A rational local energy for an inverse-square-plus-quartic potential in three dimensions

(a) A particle in three dimensions has H = −∇² + V with V = 2r⁴ + 2/r² (ħ²/2m = 1). E₀ is its lowest energy. Bound E₀ by Barta's inequality, with a polynomial factor in the positive function, and by a trial state.
(b) A particle in three dimensions has H = −∇² + V with V = 2r⁴ + 4/r² (ħ²/2m = 1). E₀ is its lowest energy with angular momentum ℓ = 1. The rest is as in (a).

Bounds are rounded outwards (lower ones down, upper ones up). Gaps and percentages come from the rounded numbers as printed.

(a) The ground state has no node, so work among radial states. Here ∇²ψ = ψ″ + 2ψ′/r, with weight r².

If ψ > 0 and U = Hψ/ψ, the energy of any gψ is ∫ψ²(g′² + Ug²) with the same weight, so E₀ ≥ inf U.

Take ψ = φ = r e^(−r²). Then
  ψ′/φ = 1/r − 2r
  ∇²ψ/φ = 4r² − 10 + 2/r²
  U = 2r⁴ − 4r² + 10
  U − 8 = 2r⁴ − 4r² + 2 = 2(r² − 1)² ≥ 0
so E₀ ≥ 8.

Take ψ = (1 + 5r²/8)φ with φ = r e^(−3r²/2). Then
  ψ′/φ = −15r³/8 − 9r/8 + 1/r
  ∇²ψ/φ = 45r⁴/8 − 63r²/8 − 15/2 + 2/r²
  U = (5r⁶/4 − 29r⁴/8 + 63r²/8 + 35/4)/(1 + 5r²/8)
  (5r² + 8)(U − 257/30) = 10r⁶ − 29r⁴ + 121r²/6 + 22/15 = 10r²(r² − 3/2)² + (r² − 7/6)² + 19/180 ≥ 0
so E₀ ≥ 257/30 > 8.566.

Take ψ = (1 + 9r²/10 + 3r⁴/8)φ with φ = r e^(−73r²/40). Then
  ψ′/φ = −219r⁵/160 − 141r³/100 − 19r/20 + 1/r
  ∇²ψ/φ = 15987r⁶/3200 − 11607r⁴/2000 − 1997r²/400 − 149/20 + 2/r²
  U = (3r⁸/4 − 10227r⁶/3200 + 15607r⁴/2000 + 2297r²/400 + 37/4)/(1 + 9r²/10 + 3r⁴/8)
  (15r⁴ + 36r² + 40)(U − 222/25) = 30r⁸ − 10227r⁶/80 + 8947r⁴/50 − 4499r²/50 + 74/5 = 30(r⁴ − 3409r²/1600 + 7/10)² + (6241/10240)(r² − 32/79)² + 9193r⁴/64000 ≥ 0
so E₀ ≥ 222/25 = 8.88.

Upper bound. The mean energy of any trial state is at least E₀. The state ψ = r e^(−ar²/2) has ⟨rⁿ⁺²⟩/⟨rⁿ⟩ = (n + 5)/(2a), and kinetic energy 7a/6. So ⟨H⟩ = 7a/6 + 35/(2a²) + 4a/3, which has a minimum near a = 2.41, and a = 5/2 gives E₀ ≤ 35/12 + 14/5 + 10/3 = 181/20 = 9.05.

A more flexible state does better. Take ψ = (1 + 11r²/10)φ with φ = r e^(−33r²/20), so that ψ′/φ = 1/r − 363r³/100. Averaging over the normalized φ², ⟨rⁿ⁺²⟩/⟨rⁿ⟩ = 5(n + 5)/33, so ⟨1/r²⟩ = 11/5, ⟨r²⟩ = 25/33, ⟨r⁴⟩ = 875/1089, ⟨r⁶⟩ = 4375/3993 and ⟨r⁸⟩ = 21875/11979. Then
  norm = ⟨121r⁴/100 + 11r²/5 + 1⟩ = 35/36 + 5/3 + 1 = 131/36
  kinetic = ⟨131769r⁶/10000 − 363r²/50 + 1/r²⟩ = 231/16 − 11/2 + 11/5 = 891/80
  potential = ⟨121r⁸/50 + 22r⁶/5 + 2r⁴ + 121r²/50 + 22/5 + 2/r²⟩ = 875/198 + 1750/363 + 1750/1089 + 11/6 + 22/5 + 22/5 = 38987/1815
and E₀ ≤ (891/80 + 38987/1815)/(131/36) < 8.964.

So 8.880 ≤ E₀ ≤ 8.964, a gap of 1.6% of the zero-point energy (5.18). Numerically (uncertified) E₀ ≈ 8.9561. On the same scale the lower bounds 8.000, 8.566 and 8.880 miss it by 18%, 7.5% and 1.5%, and the upper bounds 9.050 and 8.964 by 1.8% and 0.15%.

(b) Writing ψ = rYf(r), with Y a spherical harmonic, makes f a radial function in 5 dimensions, with ∇²f = f″ + 4f′/r and weight r⁴.

If f > 0 and U = Hf/f, the energy of any gf is ∫f²(g′² + Ug²) with the same weight, so E₀ ≥ inf U.

Take f = φ = r e^(−5r²/4). Then
  f′/φ = 1/r − 5r/2
  ∇²f/φ = 25r²/4 − 35/2 + 4/r²
  U = 2r⁴ − 25r²/4 + 35/2
  U − 63/5 = 2r⁴ − 25r²/4 + 49/10 = 2(r² − 25/16)² + 11/640 ≥ 0
so E₀ ≥ 63/5 = 12.6.

Take f = (1 + 3r²/5)φ with φ = r e^(−31r²/20). Then
  f′/φ = −93r³/50 − 13r/10 + 1/r
  ∇²f/φ = 2883r⁴/500 − 217r²/20 − 109/10 + 4/r²
  U = (6r⁶/5 − 1883r⁴/500 + 217r²/20 + 133/10)/(1 + 3r²/5)
  (3r² + 5)(U − 529/40) = 6r⁶ − 1883r⁴/100 + 583r²/40 + 3/8 = 6r²(r² − 19/12)² + (17/100)(r² − 70/51)² + 67/1224 ≥ 0
so E₀ ≥ 529/40 = 13.225.

Take f = (1 + 21r²/25 + 2r⁴/5)φ with φ = r e^(−19r²/10). Then
  f′/φ = −38r⁵/25 − 149r³/125 − 32r/25 + 1/r
  ∇²f/φ = 722r⁶/125 − 6669r⁴/625 − 584r²/125 − 287/25 + 4/r²
  U = (4r⁸/5 − 512r⁶/125 + 7919r⁴/625 + 784r²/125 + 371/25)/(1 + 21r²/25 + 2r⁴/5)
  (10r⁴ + 21r² + 25)(U − 407/30) = 20r⁸ − 512r⁶/5 + 13582r⁴/75 − 1281r²/10 + 191/6 = 20(r⁴ − 64r²/25 + 5/4)² + (8/375)(r² − 75/32)² + 179/384 ≥ 0
so E₀ ≥ 407/30 > 13.566.

Upper bound. The state f = r e^(−ar²/2) has ⟨rⁿ⁺²⟩/⟨rⁿ⟩ = (n + 7)/(2a), and kinetic energy 19a/10. So ⟨H⟩ = 19a/10 + 63/(2a²) + 8a/5, which has a minimum near a = 2.62, and a = 5/2 gives E₀ ≤ 19/4 + 126/25 + 4 = 1379/100 = 13.79.

A more flexible state does better. Take f = (1 + 4r²/3)φ with φ = r e^(−7r²/4), so that f′/φ = −14r³/3 + r/2 + 1/r. Averaging over the normalized φ², ⟨rⁿ⁺²⟩/⟨rⁿ⟩ = (n + 7)/7, so ⟨1/r²⟩ = 7/5, ⟨r²⟩ = 1, ⟨r⁴⟩ = 9/7, ⟨r⁶⟩ = 99/49 and ⟨r⁸⟩ = 1287/343. Then
  norm = ⟨16r⁴/9 + 8r²/3 + 1⟩ = 16/7 + 8/3 + 1 = 125/21
  kinetic = ⟨196r⁶/9 − 14r⁴/3 − 109r²/12 + 1 + 1/r²⟩ = 44 − 6 − 109/12 + 1 + 7/5 = 1879/60
  potential = ⟨32r⁸/9 + 16r⁶/3 + 2r⁴ + 64r²/9 + 32/3 + 4/r²⟩ = 4576/343 + 528/49 + 18/7 + 64/9 + 32/3 + 28/5 = 772766/15435
and E₀ ≤ (1879/60 + 772766/15435)/(125/21) < 13.673.

So 13.566 ≤ E₀ ≤ 13.673, a gap of 1.4% of the height above the bottom of the well (7.66). Numerically (uncertified) E₀ ≈ 13.6606. On the same scale the lower bounds 12.600, 13.225 and 13.566 miss it by 14%, 5.7% and 1.2%, and the upper bounds 13.790 and 13.673 by 1.7% and 0.16%.